Ising model on the hcp lattice, with J₁, J₁′, J₄, J₄′ and h

The infinite hcp lattice consists of the integer points (x, y, z) with x − y ≡ 0 mod 3 for even z and x − y ≡ 1 mod 3 for odd z, with metric R² = x² + xy + y² + 2z². Each site has a spin σ = ±1, and H = Σ J σᵢσⱼ − Σ h σᵢ, counting each pair once, with couplings labelled by symmetry class.

class | R² | example | pairs per site
1 | 3 | (0,0,0) to (1,1,0), Δz = 0 | 3
1′ | 3 | (0,0,0) to (1,0,1), Δz = ±1 | 3
4 | 9 | (0,0,0) to (2,1,1), Δz = ±1 | 6
4′ | 9 | (0,0,0) to (3,0,0), Δz = 0 | 3

Bound the ground-state energy per site, E₀, for (J₁, J₁′, J₄, J₄′, h) = (−6, 4, −1, 6, 1), (12, −2, 5, −2, 77), (20, 16, −5, 3, 8) and (4, −1, 1, 2, 18).

With spatial averages M = ⟨σ⟩ and C = ⟨σᵢσⱼ⟩, the energy per site is E = 3J₁C₁ + 3J₁′C₁′ + 6J₄C₄ + 3J₄′C₄′ − hM. An inequality that holds in every state of a small cluster can be averaged over all the cluster's symmetry images. That makes it a linear constraint on these moments in any configuration, periodic or not. Below, a, b, c, … are the values on a cluster's sites, in order, and brackets give the classes of their pairs. Each step adds a constraint that the last optimum violates, and minimizes E again. The steps were picked from a wider search, with the final certificate known.

For (−6, 4, −1, 6, 1), E = −M − 18C₁ + 12C₁′ − 6C₄ + 18C₄′. Term by term, E ≥ −55 at the moments (M, C₁, C₁′, C₄, C₄′) = (1, 1, −1, 1, −1).
On the pair a (0,0,0), b (3,0,0) [in class 4′], L₁ = ⟨(1−a)(1−b)⟩ = 1 − 2M + C₄′ ≥ 0. It was −2 at the last optimum; now linear programming gives E ≥ −54 at (0, 1, −1, 1, −1).
On the triangle a (0,0,0), b (3,0,0), c (1,1,0) [ac, bc in class 1; ab in 4′], ⟨(a+b−c)²⟩ = 3 − 4C₁ + 2C₄′ ≥ 1, as the sum is odd, so L₂ = 1 − 2C₁ + C₄′ ≥ 0. It was −2; now E ≥ −36 at (0, 0, −1, 1, −1).
On (0,0,0), (1,1,0), (0,−1,1) [ab in 1; ac in 1′; bc in 4], (a−b+c)² ≥ 1 gives L₃ = 1 − C₁ + C₁′ − C₄ ≥ 0. It was −1; now E ≥ −30 at (0, 0, −1, 0, −1).
On (0,0,0), (3,0,0), (0,3,0) [all pairs in class 4′], (a+b+c)² ≥ 1 gives L₄ = 1 + 3C₄′ ≥ 0. It was −2; now E ≥ −67/3 at (1/3, 1/3, −1, −1/3, −1/3).
On (0,0,0), (1,0,1) [in class 1′], L₅ = ⟨(1−a)(1−b)⟩ = 1 − 2M + C₁′ ≥ 0. It was −2/3; now E ≥ −22 at (0, 1/3, −1, −1/3, −1/3).
On (0,0,0), (0,3,0), (1,0,1) [ac in 1′; bc in 4; ab in 4′], (a+b+c)² ≥ 1 gives L₆ = 1 + C₁′ + C₄ + C₄′ ≥ 0. It was −2/3; now E ≥ −121/6 at (1/6, 1/3, −2/3, 0, −1/3).
On the centred triangle a (0,0,0), b (3,0,0), c (1,1,0), d (0,3,0) [ac, bc, cd in 1; ab, ad, bd in 4′], ⟨(a+b−c+d−1)²⟩ = 5 − 4M − 6C₁ + 6C₄′ ≥ 1, so L₇ = 2 − 2M − 3C₁ + 3C₄′ ≥ 0. It was −1/3; now E ≥ −20 at (0, 1/3, −2/3, 0, −1/3).
The certificate is E + 20 = (15/4)L₂ + 9L₃ + (13/4)L₄ + 3L₆ + (1/2)L₇, in which no term is negative. From above, a search of periodic cells suggests σ = −1 only where x − y ≡ 0, 3, 7, 10 mod 12 (8-site cell). Per cell 8 of 24, 20 of 24, 24 of 48 and 16 of 24 pairs are antiparallel, which matches the optimum, so E₀ = −20.
Relative to the ordering energy (a uniformly random configuration’s energy minus this one’s), 20, the gap went 175%, 170%, 80%, 50%, 12%, 10%, 0.83%, 0, and dropping one constraint reopens it to 25% (L₂), 50% (L₃), 33% (L₄), 10% (L₆) or 0.83% (L₇). For general couplings the multipliers are (6J₄ − 6J₁ − 3J₁′ − 3h)/4 on L₂, (3J₁′ − 6J₄)/2 on L₃, (2J₁ − J₁′ − 6J₄ + 4J₄′ − h)/4 on L₄, (3J₁′ + 6J₄)/2 on L₆ and h/2 on L₇. Varying h alone, the proof holds for 0 ≤ h ≤ 6.

For (12, −2, 5, −2, 77), E = −77M + 36C₁ − 6C₁′ + 30C₄ − 6C₄′. With L₁ to L₇, E ≥ −155 at (1, −1, 1, −1, 1).
On (0,0,0), (1,1,0) [in class 1], L₈ = ⟨(1−a)(1−b)⟩ = 1 − 2M + C₁ ≥ 0. It was −2; now E ≥ −83 at (1, 1, 1, −1, 1).
On (0,0,0), (2,1,1) [in class 4], L₉ = ⟨(1−a)(1−b)⟩ = 1 − 2M + C₄ ≥ 0. It was −2; now E ≥ −78 at (0, −1, 1, −1, 1).
On (0,0,0), (1,1,0), (−1,2,0) [all pairs in class 1], (a+b+c)² ≥ 1 gives L₁₀ = 1 + 3C₁ ≥ 0. It was −2; now E ≥ −179/3 at (1/3, −1/3, 1, −1/3, 1).
On the sites of L₆, (b+c−a)² ≥ 1 gives L₁₁ = 1 − C₁′ + C₄ − C₄′ ≥ 0. It was −4/3; now E ≥ −155/3 at (1/3, −1/3, 1, −1/3, −1/3).
On the tetrahedron a (0,0,0), b (0,3,0), c (1,0,1), d (−1,1,1) [cd in 1; ac, ad in 1′; bc, bd in 4; ab in 4′], ⟨(b+c+d−a−1)²⟩ = 5 − 4M + 2C₁ − 4C₁′ + 4C₄ − 2C₄′ ≥ 1, so L₁₂ = 2 − 2M + C₁ − 2C₁′ + 2C₄ − C₄′ ≥ 0. It was −4/3, but (1/3, −1/3, −1/3, −1/3, 1) still reaches −155/3.
On the tetrahedron a (0,0,0), b (1,1,0), c (−1,2,0), d (0,−1,1) [ab, ac, bc in 1; ad in 1′; bd, cd in 4], ⟨(a+b+c+d−1)²⟩ = 5 − 8M + 6C₁ + 2C₁′ + 4C₄ ≥ 1, so L₁₃ = 2 − 4M + 3C₁ + C₁′ + 2C₄ ≥ 0. It was −4/3; now E ≥ −89/2 at (1/2, 0, 0, 0, 1).
On a (0,0,0), b (2,2,0), c (0,3,0), d (3,−1,1), e (1,0,1), f (2,1,1), add these lines, whose means follow the arrows:
  −(a + c) − 2(b + d + e + f) → −10M
  bc + de + df + ef → 4C₁
  bf → C₁′
  ad + af + bd + be + ce → 5C₄
  −ac → −C₄′
Over 2⁶ states the least sum is −5, so L₁₄ = 5 − 10M + 4C₁ + C₁′ + 5C₄ − C₄′ ≥ 0. It was −1; now E ≥ −309/7 at (3/7, −1/7, 3/7, −1/7, −1/7).
On the regular tetrahedron a (2,−1,0), b (0,0,0), c (1,1,0), d (1,0,1) [ab, ac, bc in 1; ad, bd, cd in 1′], ⟨(a+b+c−d−1)²⟩ = 5 − 4M + 6C₁ − 6C₁′ ≥ 1, so L₁₅ = 2 − 2M + 3C₁ − 3C₁′ ≥ 0. It was −4/7; now E ≥ −85/2 at (1/2, 0, 1/3, 0, 1/3).
The certificate is E + 85/2 = (27/4)L₈ + (27/8)L₉ + (9/8)L₁₂ + (39/8)L₁₄ + (23/8)L₁₅. Take σ = −1 only where y ≡ 0 mod 4 (8-site cell). Per cell 12 of 24, 8 of 24, 24 of 48 and 8 of 24 pairs are antiparallel, which matches the optimum, so E₀ = −85/2.
Relative to the ordering energy, 85/2, the gap went 265%, 95%, 84%, 40%, 22%, 22%, 4.7%, 3.9%, 0, and dropping one constraint reopens it to 3.5% (L₈), 1.2% (L₉), 0.81% (L₁₂), 4.7% (L₁₄) or 3.9% (L₁₅). As C₁ = −(1/2)L₈ − (3/4)L₉ − (1/4)L₁₂ + (1/4)L₁₄ + (1/4)L₁₅, any configuration within ε of E₀ has −(2/9)ε ≤ C₁ ≤ (2/23)ε.

For (20, 16, −5, 3, 8), E = −8M + 60C₁ + 48C₁′ − 30C₄ + 9C₄′. With L₁ to L₁₅, E ≥ −81 at (0, −1/3, −1, 1/3, −1/3).
On (0,0,0), (1,1,0), (1,0,1) [ab in 1; ac, bc in 1′], (a+b+c)² ≥ 1 gives L₁₆ = 1 + C₁ + 2C₁′ ≥ 0. It was −4/3; now E ≥ −215/3 at (1/3, −1/3, −1/3, 1, −1/3).
On (0,0,0), (−1,2,0), (2,1,1) [ab in 1; ac, bc in 4], (a+b−c)² ≥ 1 gives L₁₇ = 1 + C₁ − 2C₄ ≥ 0. It was −4/3; now E ≥ −155/3 at (1/3, −1/3, −1/3, 1/3, −1/3).
On a (2,−1,0), b (0,0,0), c (3,0,0), d (1,1,0), e (−1,2,0), f (2,2,0), g (0,3,0), k (1,0,1), add:
  5(ab + ad + bd) + 3fg + 2(ac + be + cd + cf + de + eg) − (df + dg) → 28C₁
  6(ak + bk + dk) → 18C₁′
  −4(fk + gk) → −8C₄
  2(ae + bc + cg + ef) − (af + bg) → 6C₄′
  2ce − (ag + bf) → 0, in a further class 6, with R² = 12
Over 2⁸ states the least sum is −16, so L₁₈ = 8 + 14C₁ + 9C₁′ − 4C₄ + 3C₄′ ≥ 0. It was −2; now E ≥ −137/3 at (1/3, −1/3, −1/3, 1/3, 1/3).
On a (0,0,0), b (1,1,0), c (−1,2,0), d (0,3,0), e (1,0,1), f (−1,1,1), g (2,1,1), k (0,2,1), add:
  −4(a + b + c + e + f + k) → −24M
  6(cd + eg) + 4(ab + ac + ef + fk) + bc + ek − 3(bd + gk) → 24C₁
  7(be + ck) + 4(ae + af + bk + cf) + 3(bg + dk) → 36C₁′
  −6(cg + de) → −12C₄
  4(ak + bf) − 2ce − 6dg → 0, in a further class 2, with R² = 6
Over 2⁸ states the least sum is −24, so L₁₉ = 2 − 2M + 2C₁ + 3C₁′ − C₄ ≥ 0. It was −2/3; now E ≥ −217/5 at (0, −1/15, −7/15, 7/15, −1/3).
On a (2,−1,0), b (0,0,0), c (3,0,0), d (1,0,1), e (0,2,1) [ab, ac, de in 1; ad, bd in 1′; be, cd in 2; ae, ce in 4; bc in 4′], ⟨(a+b+c+d−e)²⟩ = 5 + 2C₁ + 4C₁′ − 4C₄ + 2C₄′ ≥ 1, so L₂₀ = 2 + C₁ + 2C₁′ − 2C₄ + C₄′ ≥ 0. It was −4/15; now E ≥ −303/7 at (0, −1/7, −3/7, 3/7, −1/7).
The certificate is E + 303/7 = (33/7)L₁₆ + (48/7)L₁₇ + (20/7)L₁₈ + 4L₁₉ + (3/7)L₂₀. Take σ = −1 only where 2x − 4y + 7z ≡ 0, 1, 3, 7, 8, 10, 13 mod 14 (14-site cell). Per cell 24 of 42, 30 of 42, 24 of 84 and 24 of 42 pairs are antiparallel, which matches the optimum, so E₀ = −303/7.
Relative to the ordering energy, 303/7, the gap went 87%, 66%, 19%, 5.5%, 0.26%, 0, and dropping one constraint reopens it to 7.2% (L₁₆), 20% (L₁₇), 13% (L₁₈), 5.5% (L₁₉) or 0.26% (L₂₀). The simpler choice of σ = −1 only where y + 2z ≡ 0, 1 mod 4 (8-site cell) has moments (0, −1/3, −1/3, 1/3, 1/3), so the certificate's nonzero term is L₂₀ = 2/3, and it lies (3/7)·(2/3) = 2/7 above the lower bound.

For (4, −1, 1, 2, 18), E = −18M + 12C₁ − 3C₁′ + 6C₄ + 6C₄′. With L₁ to L₂₀, E ≥ −37/3 at (1/3, −1/9, 1/3, −1/3, −1/3).
On the sites of L₇, ⟨(a+b+c+d−1)²⟩ = 5 − 8M + 6C₁ + 6C₄′ ≥ 1, so L₂₁ = 2 − 4M + 3C₁ + 3C₄′ ≥ 0. It was −2/3; now E ≥ −189/17 at (3/17, −5/51, 5/17, −11/17, −1/3).
On the sites of L₁₇, (a+b+c)² ≥ 1 gives L₂₂ = 1 + C₁ + 2C₄ ≥ 0. It was −20/51; now E ≥ −519/47 at (13/47, −5/47, 15/47, −21/47, −9/47).
On the parallelogram a (2,2,0), b (0,3,0), c (1,0,1), d (−1,1,1) [ab, cd in 1; ac, bc, bd in 4; ad in a further class 7, with R² = 15], ⟨(a+b+c+d−1)²⟩ = 5 − 8M + 4C₁ + 6C₄ + 2C₇ ≥ 1, so 2 − 4M + 2C₁ + 3C₄ + C₇ ≥ 0. On the tetrahedron a (0,0,0), b (2,2,0), c (1,0,1), d (−1,4,1) [ac in 1′; bc, bd in 4; ab, cd in 6; ad in 7], ⟨(b+c+d−a−1)²⟩ = 5 − 4M − 2C₁′ + 4C₄ − 2C₇ ≥ 1, so 2 − 2M − C₁′ + 2C₄ − C₇ ≥ 0. Adding these two cancels C₇ and leaves L₂₃ = 4 − 6M + 2C₁ − C₁′ + 5C₄ ≥ 0. It was −20/47; now E ≥ −917/85 at (31/85, −29/255, 79/255, −13/51, −1/15).
On the sites of L₁₈, add:
  −4(a + b + c + d + e + f + g) → −28M
  2(ab + ac + ad + bd + be + cd + cf + de + df + dg + eg + fg) → 24C₁
  −3(ak + bk) → −6C₁′
  3(fk + gk) → 6C₄
  2(ae + af + bc + bg + cg + ef) → 12C₄′
  2ce − (ag + bf) → 0, in class 6
Over 2⁸ states the least sum is −16, so L₂₄ = 8 − 14M + 12C₁ − 3C₁′ + 3C₄ + 6C₄′ ≥ 0. It was −48/85; now E ≥ −31/3 at (1/3, −1/15, 1/5, −1/3, −7/45).
The certificate is E + 31/3 = L₉ + (1/3)L₂₁ + (1/2)L₂₃ + (5/6)L₂₄. Take σ = −1 only at (2,−1,0), (0,0,0), (4,1,0), (0,−1,1), (1,0,1), (5,1,1), with periods (0,0,2), (3,3,0), (−3,6,0) (18-site cell). Per cell 24 of 54, 12 of 54, 72 of 108 and 36 of 54 pairs are antiparallel, and the moments are (1/3, 1/9, 5/9, −1/3, −1/3), so E₀ = −31/3.
Relative to the ordering energy, 31/3, the gap went 19%, 7.6%, 6.9%, 4.4%, 0, and dropping one constraint reopens it to 1.1% (L₉), 0.83% (L₂₁), 1.7% (L₂₃) or 4.4% (L₂₄). The simpler choice of σ = −1 only at (0,0,0), (0,2,1), with periods (0,0,2), (2,2,0), (−2,4,0) (8-site cell, D0₁₉ order) has moments (1/2, 0, 0, 0, 0), so the certificate's nonzero terms are L₂₃ = 1 and L₂₄ = 1, and it lies (1/2)·1 + (5/6)·1 = 4/3 above the lower bound.

The searches whose results were kept took 2 s.